Bose–Hubbard model on the star lattice at filling 1/2

Each site of the infinite star lattice (the 3.12.12 tiling, whose triangles are joined by link bonds) holds any number of bosons, n = b†b. A site has 2 triangle bonds and 1 link bond.
H = −Σ_triangle K_ij − ½ Σ_link K_ij + Σ u_i, with K_ij = b_i†b_j + h.c. and u = 4n(n − 1).
Bound e, the lowest energy per site at mean density ⟨n⟩ = 1/2.

Bounds and percentage ranges are rounded outwards (lower ends down, upper ends up). Gaps and other percentages come from the printed numbers.

Anderson's bound writes H as a sum of overlapping cluster Hamiltonians h, each at least its lowest level. Single bonds need no chemical potential here. Each h conserves N = Σ n, so small N can be diagonalized (levels at or near the minimum are rounded down, to certified floors). For the tail of large N, h is bounded by a sum of one-site floors, since ±K_ij ≤ n_i + n_j.
A triangle bond has h = −K₁₂ + 0.4(u₁ + u₂). On |1, 1⟩, |2, 0⟩ (symmetrized) it is [0, −2; −2, 3.2]. For N = 0…2 the lowest levels are 0, −1.0001, −0.961. For whole n the floor is 1.6n² − 2.6n ≥ 2n − 3 on each end, so h ≥ 2N − 6, which is at least 0 from N = 3 on.
A link bond has 1/2 times the h of a triangle bond.
So e ≥ −1.0001 + 1/2 × (−0.5001) ≥ −1.251.

For the star of bonds around a site, let h be 0.56u + 0.59n at the centre, plus the mean of 0.36u + 0.56n − K over its 2 triangle neighbours, plus 0.08u + 0.17n − 0.25K for its link neighbour. For N = 0…5 the lowest levels are 0, −0.34, −0.3495, −0.179, 0.286, 1.075. For whole n the floor is 2.24n² − 2.9n ≥ n − 1.66 on the centre, 0.72n² − 0.94n ≥ n − 1.22 on each of 2 tips and 0.32n² − 0.4n ≥ n − 1.52 on one tip, so h ≥ N − 5.62, which is at least 0.38 from N = 6 on. The stars add up to H with u replaced by u + 1.32n, so e ≥ −0.66 − 0.3495 ≥ −1.010.

Trial states bound e from above. The best Gutzwiller product of one-site states that was found has probabilities P(0), P(1), … ≈ 0.521, 0.459, 0.020, <0.001, … with |⟨b⟩| = 0.63. From its unrounded amplitudes, on-site energy 0.168 and hopping −0.989 give e ≤ −0.821. Products of clusters of 2 sites, holding 1/3 of the triangle bonds and 1/3 of the link bonds, give −0.840. Those of 3 sites, holding all the triangle bonds, give −0.905.

In the table, a cluster's bonds first have equal weights within a class, each with its share of its ends. Then each u, n and bond gets its own weight. The chemical potential is optimized for every entry. Sectors up to the listed N (lower for a row's smaller clusters) are certified one by one, on symmetric states, which hold the lowest level by Perron–Frobenius. A double star is a bond and every bond that touches it. A star's rim is the bonds among its tips. 'With all neighbours' adds every adjacent site, and all bonds among them. A ball of radius 2 has the sites within two steps of one, and their bonds. Gaps from the reweighted bounds to −0.905 are relative to T = 1.03, the size of the hopping energy in the cluster product.
clusters | sites | N ≤ | states in the largest sector | e ≥ (equal) | e ≥ (reweighted) | gap | seconds
bonds | 2, 2 | 24 | 13 | −1.251 | −1.251 | 34% | 0.1
triangles + link bonds | 3, 2 | 5 | 5 | −1.061 | −1.041 | 13% | 0.05
stars | 4 | 6 | 50 | −1.011 | −1.010 | 10% | 0.09
stars with their rims | 4 | 6 | 50 | −1.012 | −1.007 | 9.9% | 0.09
double stars | 5, 6 | 9 | 364 | −0.975 | −0.968 | 6.1% | 0.5
triangles with all neighbours | 6 | 11 | 784 | −0.966 | −0.966 | 5.9% | 0.3
bonds with all neighbours | 5, 6 | 9 | 364 | −0.977 | −0.967 | 6.0% | 0.6
balls of radius 2 | 8 | 14 | 35838 | −0.963 | −0.951 | 4.5% | 15

Once averaged over the lattice's symmetries, a state has the same ⟨n⟩, ⟨u⟩ and ⟨K⟩ throughout each class, and reweighting exploits that. The optimum of the equally weighted balls of radius 2 has these uncertified averages:
part | averages | its best share of the class's u or K
α: 1 site of degree 3 | ⟨n⟩ = 0.48, ⟨u⟩ = 0.113 | 0.28
β: 2 sites of degree 3 | ⟨n⟩ = 0.49, ⟨u⟩ = 0.120 | 0.37
γ: 1 site of degree 3 | ⟨n⟩ = 0.50, ⟨u⟩ = 0.122 | 0.19
δ: 2 sites of degree 1 | ⟨n⟩ = 0.49, ⟨u⟩ = 0.092 | 0.02
ε: 2 sites of degree 2 | ⟨n⟩ = 0.52, ⟨u⟩ = 0.124 | 0.14
2 triangle bonds α–β | ⟨K⟩ = 0.86 | 0.51
1 link bond α–γ | ⟨K⟩ = 0.67 | 0.69
1 triangle bond β–β | ⟨K⟩ = 0.86 | 0.16
2 link bonds β–δ | ⟨K⟩ = 0.83 | 0.31
2 triangle bonds γ–ε | ⟨K⟩ = 0.90 | 0.29
1 triangle bond ε–ε | ⟨K⟩ = 0.94 | 0.04
After reweighting, ⟨u⟩ = 0.119 on sites, ⟨K⟩ = 0.88 on triangle bonds and ⟨K⟩ = 0.75 on link bonds. Leaving the weights of n, of u or of the bonds unoptimized gives −0.954, −0.957 or −0.963. With all weights free, also making equivalent sites agree on every P(n) up to n = 4 adds nothing visible. At the reweighted optimum (−0.951) the 8-site cluster has N = 4, and P(n) ≈ 0.515, 0.470, 0.015, <0.001, … on a site of degree 3, against 0.516, 0.469, 0.015, <0.001, … in the cluster product. Thus −0.951 ≤ e ≤ −0.905, and the Gutzwiller bound is too high by 8.1% to 13% of T.

With the hopping scaled by s, using reweighted triangles with all neighbours:
s | e ≥ | Gutzwiller e ≤ | its largest |⟨b⟩|
1/4 | −0.212 | −0.168 | 0.54
1/2 | −0.448 | −0.363 | 0.58
3/4 | −0.701 | −0.582 | 0.61
5/4 | −1.241 | −1.075 | 0.65
3/2 | −1.523 | −1.341 | 0.66
2 | −2.101 | −1.895 | 0.67
As e is concave in s, the true hopping energy at s = 1 is at least (−2.101 + 0.905)/1 = −1.196 and at most (−0.905 + 0.212)/0.75 = −0.924.